The mean radius and inner probability of a donor with a central-cell attraction, for l = 0

One particle moves in the 3D continuum with H = −½∇² + V, where V = −1/r − exp(−3r)/(4r). Its lowest state with angular momentum l = 0 is ψ, with energy E₀. Enclose the mean radius ⟨r⟩ and the inner probability P that r < 2, using trial functions that are exp(−κr) times a polynomial of n terms. Bounds are rounded outwards. Widths are taken from the printed bounds; other table entries, intermediate steps and diagnostics use unrounded values.

The bound τ is rounded up, except where it multiplies another number. The table's energies E are rounded up too.

The exponential is at most 1, so V ≥ −5/(4r), and the second l = 0 level is at least that Coulomb problem's, β = −25/128.

Take the radial trial function φ = (1 + r/50)g, with g = exp(−6r/5). Averages over the density g²r² are [rᵏ exp(−μr)] = (864/125)(k + 2)!/(12/5 + μ)^(k + 3). Hφ = hg, with h = 9/(50r) − 173/250 − 9r/625 + (−1/(4r) − 1/200) exp(−3r). The squared norm is 1 + 1/20 + 1/1200 = 1261/1200, while [(1 + r/50)h] = 27/125 − 1721/2500 − 353/10000 − 3/5000 − 8/135 − 16/18225 − 4/820125 ≈ −0.568442 and [h²] ≈ 0.312701. So E ≈ −0.54094, which before rounding leaves the variance σ² ≈ 0.0049537. By Temple and Eckart, φ's angle to ψ has tan θ ≤ τ = σ/(β − E) = 0.070382/0.34563 ≈ 0.20364.

A small angle alone does not bound an unbounded A. But expanding ⟨ψ|A|φ⟩ about either state shows that their means differ by at most τ(Δ + Δ_ψ), where Δ and Δ_ψ are the standard deviations of A in φ and ψ. For A = r, φ has ⟨A⟩ = 19225/15132 ≈ 1.270 and ⟨A²⟩ = 65125/30264, so Δ = 0.7333. The gap limits ψ's spread: Aψ's excited part has the energy ½⟨A′²⟩, so Δ_ψ² ≤ ⟨A′²⟩/(2(β − E)) ≤ 1.203². So ⟨A⟩ ≤ 1.270 + 0.2036×(0.7333 + 1.203) ≈ 1.665. From below, A ≥ 0 is enough (Weinhold): ⟨A⟩ ≥ ⟨ψ|A|φ⟩²/1.270 ≥ (1.270 − 0.2036×0.7333)²/(1.270(1 + τ²)) ≈ 0.9499.

In φ, P = 1 − 18.229 exp(−24/5) ≈ 0.8500 = sin²(1.173). A projector's angle changes by at most θ ≤ 0.2009, so P lies in [0.682, 0.962].

Each row takes the round κ with the least τ, in a range set by a numerical estimate of ⟨r⟩, with round coefficients up to n = 2 and Ritz vectors beyond, all evaluated in exact rationals. The times leave out the search:
n | κ | ms | E | σ | τ | ⟨r⟩ in φ | in ψ | P in φ | in ψ
1 | 6/5 | 0.5 | −0.539259 | 0.0772 | 0.225 | 1.250 | [0.90, 1.69] | 0.8575 | [0.673, 0.973]
2 | 6/5 | 1 | −0.540944 | 0.0704 | 0.204 | 1.270 | [0.94, 1.67] | 0.8500 | [0.682, 0.962]
3 | 7/5 | 2 | −0.544677 | 0.0159 | 0.0457 | 1.384 | [1.30, 1.48] | 0.8040 | [0.766, 0.839]
4 | no smaller τ found | – | – | – | – | – | – | – | –
6 | 8/5 | 5 | −0.544717 | 0.00581 | 0.0167 | 1.388 | [1.360, 1.422] | 0.8034 | [0.789, 0.817]
8 | 5/3 | 10 | −0.544718 | 0.00105 | 0.00302 | 1.388 | [1.383, 1.395] | 0.8033 | [0.8009, 0.8058]
12 | 7/4 | 20 | −0.544718 | 4.85×10⁻⁵ | 0.000139 | 1.38798 | [1.38775, 1.38826] | 0.80332 | [0.80320, 0.80343]

The last intervals are 0.037% and 0.029% of their middles wide. Finite differences (uncertified) give ⟨r⟩ = 1.388 and P = 0.8033, and the rest of the spectrum from −0.13, so β keeps 84% of the gap. The worked φ's true tan θ is 0.077, against 0.21. For ⟨r⟩, the true Δ_ψ is 0.815, against the last row's bound of 1.20.